Stability against breakup of charges (+6, −3, −1, −2) of masses (10, 10, 2, 1)

Four point charges move in continuous three-dimensional space, with H = Σ pᵢ²/2mᵢ + Σᵢ<ⱼ qᵢqⱼ/rᵢⱼ and ħ = 1. Particles 1 to 4 have charges +6, −3, −1, −2 and masses 10, 10, 2, 1. E is the bottom of the spectrum, at zero total momentum. Labels such as 12 name groups of particles. Is there a bound state, and by how much?

All bounds are rounded outwards (lower ones down, upper ones up). Percentages come from the printed numbers and, except the first trial function's, are rounded down.

By the HVZ theorem the continuum starts at the lowest breakup into two fragments. A trial energy proves binding only against lower bounds on those. A fragment with no attraction counts as 0, and a pair with attraction −g/r and ν = 1/mᵢ + 1/mⱼ has −g²/(2ν). Triples are bounded below by a verified local energy (Barta) or by their pairs. Upper bounds come from Gaussians or from their own breakups. Rounded outwards:
12: g = 18, ν = 0.2, energy −810
13: g = 6, ν = 0.6, energy −30
14: g = 12, ν = 1.1, energy [−65.46, −65.45]
123: [−819.89, −818.19], at least 1.0% below its pair 12
124: [−829.04, −827.22], at least 2.1% below its pair 12
134: [−83.39, −83.19], at least 27% below its pair 14

The breakups are:
fragments | their charges | energy
124 + 3 | +1, −1 | [−829.04, −827.22]
123 + 4 | +2, −2 | [−819.89, −818.19]
12 + 34 | +3, −3 | −810
134 + 2 | +3, −3 | [−83.39, −83.19]
14 + 23 | +4, −4 | [−65.46, −65.45]
13 + 24 | +5, −5 | −30
234 + 1 | −6, +6 | 0
The lowest is 124 + 3. If the lowest breakup has oppositely charged fragments, their 1/r tail binds them. Here every breakup is of that type. So the system is bound whatever a trial function gives.

A first trial function is exp(−Σ aᵢⱼrᵢⱼ²), with a₁₂ = 2300, a₁₃ = 1.9, a₁₄ = 8.1 and the rest zero. Its kinetic energy is (3/2)Σaν ≈ (3/2)(2300 × 0.2 + 1.9 × 0.6 + 8.1 × 1.1) ≈ 705. Each ⟨1/r⟩ is √(8/(πΩ)), where Ω is the pair's resistance in a network of conductances aᵢⱼ: Ω₁₂ = 4.348×10⁻⁴, Ω₁₃ = 0.5263, Ω₁₄ = 0.1235, Ω₂₃ = 0.5268, Ω₂₄ = 0.1239, Ω₃₄ = 0.6498. The potential energy is −18 × 76.53 − 6 × 2.200 − 12 × 4.541 + 3 × 2.199 + 6 × 4.534 + 2 × 1.980 ≈ −1407. The total, about −702, is 15% short of −829.04.

Sums of such Gaussians, with every aᵢⱼ locally optimized as a random search adds terms, under a growing cap on their widths, give in ball arithmetic the upper bounds U. Margins are relative, and rounded down.
Gaussians | U | margin below −829.04 | below −827.22 (no proof) | seconds
1 | −703 | −15.3% | −15.1% | 0.1
3 | −820 | −1.10% | −0.873% | 0.2
8 | −827 | −0.247% | −0.0266% | 0.5
20 | −828.79 | −0.0302% | 0.189% | 1.3
60 | −829.25 | 0.0253% | 0.245% | 2.9
200 | −829.30 | 0.0313% | 0.251% | 11

U first passes −829.04 with 60 Gaussians. The system is bound, by at least 0.260. A separate splitting of H into triples gives E ≥ −831.1, so the binding energy is at most 3.88.

In the last trial state (⟨1/r⟩ is rounded so as to raise the energy, and ⟨r⟩ is uncertified):
pairs | qᵢqⱼ | ⟨1/r⟩ | ⟨r⟩ | ⟨r⟩ of the pair alone
12 | −18 | 89.985 | 0.0167 | 0.0167
13 | −6 | 3.9040 | 0.418 | 0.150
14 | −12 | 5.3402 | 0.288 | 0.138
23 | +3 | 3.8937 | 0.418 | –
24 | +6 | 5.3114 | 0.288 | –
34 | +2 | 2.5447 | 0.538 | –